H₂⁺ at a bond length of 4 in a spheroidal cavity: a lower bound from the local energy, built term by term

An electron moves around two fixed nuclei on the z axis: A, of charge 1, at z = −2, and B, of charge 1, at z = 2. Its distances are a from A and b from B. A hard wall confines it to a + b ≤ 16. E is the ground-state energy. In atomic units, without the constant Coulomb energy between A and B,
  H = −∇²/2 + V, with V = −1/a − 1/b.
A large variational calculation gives E ≈ −0.796056 (computed). The task is to prove a lower bound without a basis set.

Use the prolate spheroidal coordinates λ = (a + b)/4 and μ = (a − b)/4, and let p = λ² − μ², so that 1 ≤ λ ≤ 4, −1 ≤ μ ≤ 1 and V = −λ/p. The lowest state is unique and has no nodes, so it is a function of λ and μ that is even in μ. With Δ = ∇²,
  |∇λ|² = (λ² − 1)/(4p), |∇μ|² = (1 − μ²)/(4p), ∇λ·∇μ = 0, Δλ = λ/(2p), Δμ = −μ/(2p).

The local energy of φ = exp(−S) is
  W = Hφ/φ = V + ΔS/2 − |∇S|²/2.
For any state ψ of this form, integration by parts gives ⟨ψ|H − W|ψ⟩ = ∫|∇ψ − ψ∇φ/φ|²/2 ≥ 0, so E ≥ inf W (Barta's inequality). Here S must be finite inside the region. It may have cusps, but no kink across a surface, which would add a delta function to W. W is concave in the coefficients of S, so optimizing them is a convex problem with one constraint for each configuration, and only a few constraints are active. Adding a multiple of f to S changes W at the rate Δf/2 − ∇S·∇f. It can raise the best bound by at most its coefficient times the sum of these rates, weighted by the active constraints' Lagrange multipliers. Limits are for ε → 0⁺. Where W diverges, the constraint is that its leading coefficient is not negative, and the rates are those of that coefficient. The rates use the printed coefficients. Multipliers and optimized values are only computed. The multipliers add up to 1, apart from those where W diverges, and negligible ones are left out. “Proved” means that W ≥ the bound, with its denominators cleared, was verified rigorously for all configurations by Bernstein subdivision. Proved bounds are rounded down, and the gaps and their percentages come from the bounds and E as printed.

Start with S = αλ + β ln(4 − λ), for which
  W = (α − 4)λ/(4p) − βλ/(4p(4 − λ)) − β(λ² − 1)/(8p(4 − λ)²) − (α − β/(4 − λ))²(λ² − 1)/(8p).
With β = 0 and α = 4, E ≥ −2 is proved, which leaves a gap of 1.2 to the computed E.
At the optimum, the active constraints are:
  (1) λ = 1.5, μ = 1 (on the axis, 1.0 from B): W = −α²/8 + αβ/10 − β²/50 + 3α/10 − 7β/50 − 6/5, multiplier 1
  (2) λ = 1 + ε, μ = 1 (at B): εW → α/8 − β/24 − 1/2, multiplier 5.6
  (3) λ = 4 − ε, μ = 0 (at the wall, in the midplane): ε²W → −15β²/128 − 15β/128, multiplier 0.23

Each new term comes from a scan of simple ones, with constants sized from the variational wave function. Every candidate in turn is added, with all the coefficients roughly optimized, and one is picked by how much of the gap it closes, with a penalty for a long Δf. The other candidates shown are sampled afterwards, favouring those that gain, but leaving out any that beat it or nearly tie. Pairs of the candidates shown are tried too, though some may be skipped. A pair is kept only if it looks clearly better than those tried that include the term picked and have no tiny coefficient. The search also tries dropping a term that it added earlier, or changing any constant in it. These tries are reported only when they are adopted.

Round 1. About 30 candidates are tried for a term γf, including these:
  f = μ²/(1 + μ²), Δf = (2(1 − 3μ²)/(1 + μ²) + 2(7μ⁴ − 5μ²)/(1 + μ²)² + 8(μ⁴ − μ⁶)/(1 + μ²)³)/(4p).
  f = μ⁶, Δf = 3(5μ⁴ − 7μ⁶)/(2p).
  f = ln(1 + λ), Δf = 1/(4(λ² − μ²)).
  f = 1/λ², Δf = (1/λ² − 3/λ⁴)/(2p).
  f = μ², Δf = (1 − 3μ²)/(2p).
With all the coefficients optimized again:
  f | rates at (1), (2), (3) | weighted sum | best γ | bound
  μ²/(1 + μ²) | −0.1, −0.063, 0 | −0.45 | −2.7 | −1.02
  μ⁶ | −1.2, −0.75, 0 | −5.4 | −0.34 | −1.14
  ln(1 + λ) | −0.3, 0.063, 0 | 0.053 | no gain (meaning under about 1% of what is left to gain)
  1/λ² | 0.56, −0.25, 0 | −0.84 | no gain
  μ² | −0.4, −0.25, 0 | −1.8 | −0.95 | −0.85
Keep μ², so that S = αλ + β ln(4 − λ) + γμ².
With γ = −1, β = −0.2 and α = 2.26, E ≥ −0.856 is proved, which leaves a gap of 0.060.
At the optimum, the active constraints are:
  (1) λ = 1.227, μ = 0.8 (0.85 from B): multiplier 0.98
  (2) λ = 3.5, μ = 1 (on the axis, 5.0 from B): multiplier 0.02
Constraint (2) lies on μ = 1, where
  W = −βλ/(4(4 − λ)(λ² − 1)) − β/(8(4 − λ)²) − γ/(2(λ² − 1)) + (α − 4)λ/(4(λ² − 1)) − (α − β/(4 − λ))²/8.

Round 2. About 30 candidates are tried for a term δf, including these:
  f = μ⁴, Δf = (3μ² − 5μ⁴)/p.
  f = μ⁴/λ², Δf = 3(2μ²/λ² − μ⁴/λ⁴ − 3μ⁴/λ²)/(2p).
  f = ln(2 + μ) + ln(2 − μ), Δf = (−2μ/(2 + μ) − (1 − μ²)/(2 + μ)² + 2μ/(2 − μ) − (1 − μ²)/(2 − μ)²)/(4p).
  f = ln(3 − μ²), Δf = (2(3μ² − 1)/(3 − μ²) + 4(μ⁴ − μ²)/(3 − μ²)²)/(4p).
  f = μ²/(1 + μ²).
  f = 1/λ².
With all the coefficients optimized again:
  f | rates at (1), (2) | weighted sum | best δ | bound
  μ⁴ | 0.27, −0.089 | 0.26 | 0.17 | −0.816
  μ⁴/λ² | 0.25, 0.025 | 0.25 | 0.081 | −0.839
  ln(2 + μ) + ln(2 − μ) | −0.012, 0.015 | −0.011 | −3.6 | −0.821
  ln(3 − μ²) | −0.024, 0.022 | −0.023 | −1.7 | −0.823
  μ²/(1 + μ²) | −0.060, −0.011 | −0.059 | −0.73 | −0.812
  1/λ² | 0.18, 0.032 | 0.18 | 0.030 | −0.849
Keep μ²/(1 + μ²), so that S = αλ + β ln(4 − λ) + γμ² + δμ²/(1 + μ²).
With δ = −0.72, γ = −0.75, β = −0.2 and α = 2.19, E ≥ −0.8121 is proved, which leaves a gap of 0.016.
At the optimum, the active constraints are:
  (1) λ = 1.236, μ = 0.84 (0.79 from B): multiplier 0.6597
  (2) λ = 1.23, μ = 0 (in the midplane): multiplier 0.32
  (3) λ = 3.5, μ = 0 (in the midplane): multiplier 0.02
  (4) λ = 3.6, μ = 1 (on the axis, 5.2 from B): multiplier 0.0003
Constraint (2) lies on μ = 0, where
  W = (γ + δ)/(4λ²) + (α − 4)/(4λ) − β/(4λ(4 − λ)) − β(λ² − 1)/(8λ²(4 − λ)²) − (α − β/(4 − λ))²(λ² − 1)/(8λ²).

Round 3. About 25 candidates are tried for a term ηf, including these:
  f = 1/(2 + μ) + 1/(2 − μ), Δf = (2μ/(2 + μ)² + 2(1 − μ²)/(2 + μ)³ − 2μ/(2 − μ)² + 2(1 − μ²)/(2 − μ)³)/(4p).
  f = ln(λ), Δf = (1/λ² + 1)/(4p).
  f = ln(1.3 + μ) + ln(1.3 − μ), Δf = (−2μ/(1.3 + μ) − (1 − μ²)/(1.3 + μ)² + 2μ/(1.3 − μ) − (1 − μ²)/(1.3 − μ)²)/(4p).
  f = μ⁴/λ².
  f = 1/λ, Δf = −1/(2λ³p).
  f = μ⁴.
  f = ln(5 + λ² − μ²), Δf = (4(λ² − μ² − λ⁴ + μ⁴)/(5 + λ² − μ²)² − 2(2 − 3λ² − 3μ²)/(5 + λ² − μ²))/(4p).
With all the coefficients optimized again:
  f | rates at (1), (2), (3), (4) | weighted sum | best η | bound
  1/(2 + μ) + 1/(2 − μ) | −0.0040, 0.041, 0.0051, −0.019 | 0.011 | 0.60 | −0.8055
  ln(λ) | −0.042, −0.019, −0.16, −0.18 | −0.037 | −0.17 | −0.8059
  ln(1.3 + μ) + ln(1.3 − μ) | −0.041, −0.098, −0.012, 0.061 | −0.059 | −0.098 | −0.8068
  μ⁴/λ² | 0.18, 0, 0, 0.024 | 0.12 | 0.031 | −0.8085
  1/λ | 0.077, 0.038, 0.048, 0.051 | 0.064 | 0.091 | −0.8066
  μ⁴ | 0.13, 0, 0, −0.084 | 0.086 | 0.088 | −0.8043
  ln(5 + λ² − μ²) | 0.030, −0.014, −0.22, −0.26 | 0.011 | 0.54 | −0.8086
Keep μ⁴, so that S = αλ + β ln(4 − λ) + γμ² + δμ²/(1 + μ²) + ημ⁴.
With η = 0.09, δ = −0.46, γ = −0.962, β = −0.2 and α = 2.18, E ≥ −0.8045 is proved, which leaves a gap of 0.0084.
At the optimum, the active constraints are:
  (1) λ = 1.236, μ = 0.72 (1.0 from B): multiplier 0.61
  (2) λ = 1.24, μ = 0 (in the midplane): multiplier 0.24
  (3) λ = 1.24, μ = 1 (on the axis, 0.48 from B): multiplier 0.13
  (4) λ = 3.6, μ = 0.7 (5.8 from B): multiplier 0.02

Round 4. About 19 candidates are tried for a term ζf, including these:
  f = ln(1 + λ).
  f = μ⁴/λ².
  f = 1/λ.
  f = λ², Δf = (3λ² − 1)/(2p).
With all the coefficients optimized again:
  f | rates at (1), (2), (3), (4) | weighted sum | best ζ | bound
  ln(1 + λ) | −0.0078, −0.0066, −0.019, −0.13 | −0.011 | −0.63 | −0.7976
  μ⁴/λ² | 0.29, 0, −0.91, 0.0094 | 0.059 | 0.0096 | −0.8039
  1/λ | 0.062, 0.043, 0.12, 0.049 | 0.065 | 0.093 | −0.7989
  λ² | 0.16, 0.099, 0.28, −3.9 | 0.080 | 0.034 | −0.8015
Keep ln(1 + λ), so that S = αλ + β ln(4 − λ) + γμ² + δμ²/(1 + μ²) + ημ⁴ + ζ ln(1 + λ).
With ζ = −0.628, η = 0.09, δ = −0.45, γ = −0.9585, β = 0 and α = 2.5327, E ≥ −0.79763 is proved, which leaves a gap of 0.0016.
At the optimum, the active constraints are:
  (1) λ = 1.204, μ = 0.72 (0.97 from B): multiplier 0.58
  (2) λ = 1.2, μ = 0 (in the midplane): multiplier 0.22
  (3) λ = 1.2, μ = 1 (on the axis, 0.40 from B): multiplier 0.1
  (4) λ = 3.724, μ = 0 (in the midplane): multiplier 0.07
  (5) λ = 3.73, μ = 0.7 (6.1 from B): multiplier 0.03

Round 5. About 11 candidates are tried for a term κf, including these:
  f = μ²/(0.5 + λ), Δf = (2(1 − 3μ²)/(0.5 + λ) − 2λμ²/(0.5 + λ)² + 2μ²(λ² − 1)/(0.5 + λ)³)/(4p).
  f = ln(5 + λ² − μ²).
  f = 1/(1.3 + μ) + 1/(1.3 − μ), Δf = (2μ/(1.3 + μ)² + 2(1 − μ²)/(1.3 + μ)³ − 2μ/(1.3 − μ)² + 2(1 − μ²)/(1.3 − μ)³)/(4p).
  f = 1/λ².
  f = ln(1.2 − μ²), Δf = (2(3μ² − 1)/(1.2 − μ²) + 4(μ⁴ − μ²)/(1.2 − μ²)²)/(4p).
With all the coefficients optimized again:
  f | rates at (1), (2), (3), (4), (5) | weighted sum | best κ | bound
  μ²/(0.5 + λ) | 0.083, 0.10, −0.66, 0.0043, 0.018 | 0.0050 | no gain
  ln(5 + λ² − μ²) | 0.0049, −0.0067, 0.28, −0.20, −0.21 | 0.0091 | 0.010 | −0.79753
  1/(1.3 + μ) + 1/(1.3 − μ) | 0.69, 0.16, −6.2, 0.016, 0.048 | −0.18 | −0.0062 | −0.79680
  1/λ² | 0.11, 0.068, 0.22, 0.023, 0.023 | 0.10 | 0.0014 | −0.79746
  ln(1.2 − μ²) | −0.49, −0.14, 5.7, −0.015, −0.034 | 0.25 | 0.0047 | −0.79696
Keep 1/(1.3 + μ) + 1/(1.3 − μ), so that S = αλ + β ln(4 − λ) + γμ² + δμ²/(1 + μ²) + ημ⁴ + ζ ln(1 + λ) + κ(1/(1.3 + μ) + 1/(1.3 − μ)).
With κ = −0.006, ζ = −0.629, η = 0.116, δ = −0.405, γ = −0.9929, β = −0.00007 and α = 2.5316, E ≥ −0.79682 is proved, which leaves a gap of 0.00076.

In all, S = 2.5316λ − 0.00007 ln(4 − λ) − 0.9929μ² − 0.405μ²/(1 + μ²) + 0.116μ⁴ − 0.629 ln(1 + λ) − 0.006(1/(1.3 + μ) + 1/(1.3 − μ))
gives E ≥ −0.79682. The gap is 0.063% of the first one. Optimized, all the terms give −0.79680, and leaving out one that was added earlier would give:
  without μ²: −0.821
  without μ²/(1 + μ²): −0.8026
  without μ⁴: −0.8011
  without ln(1 + λ): −0.8035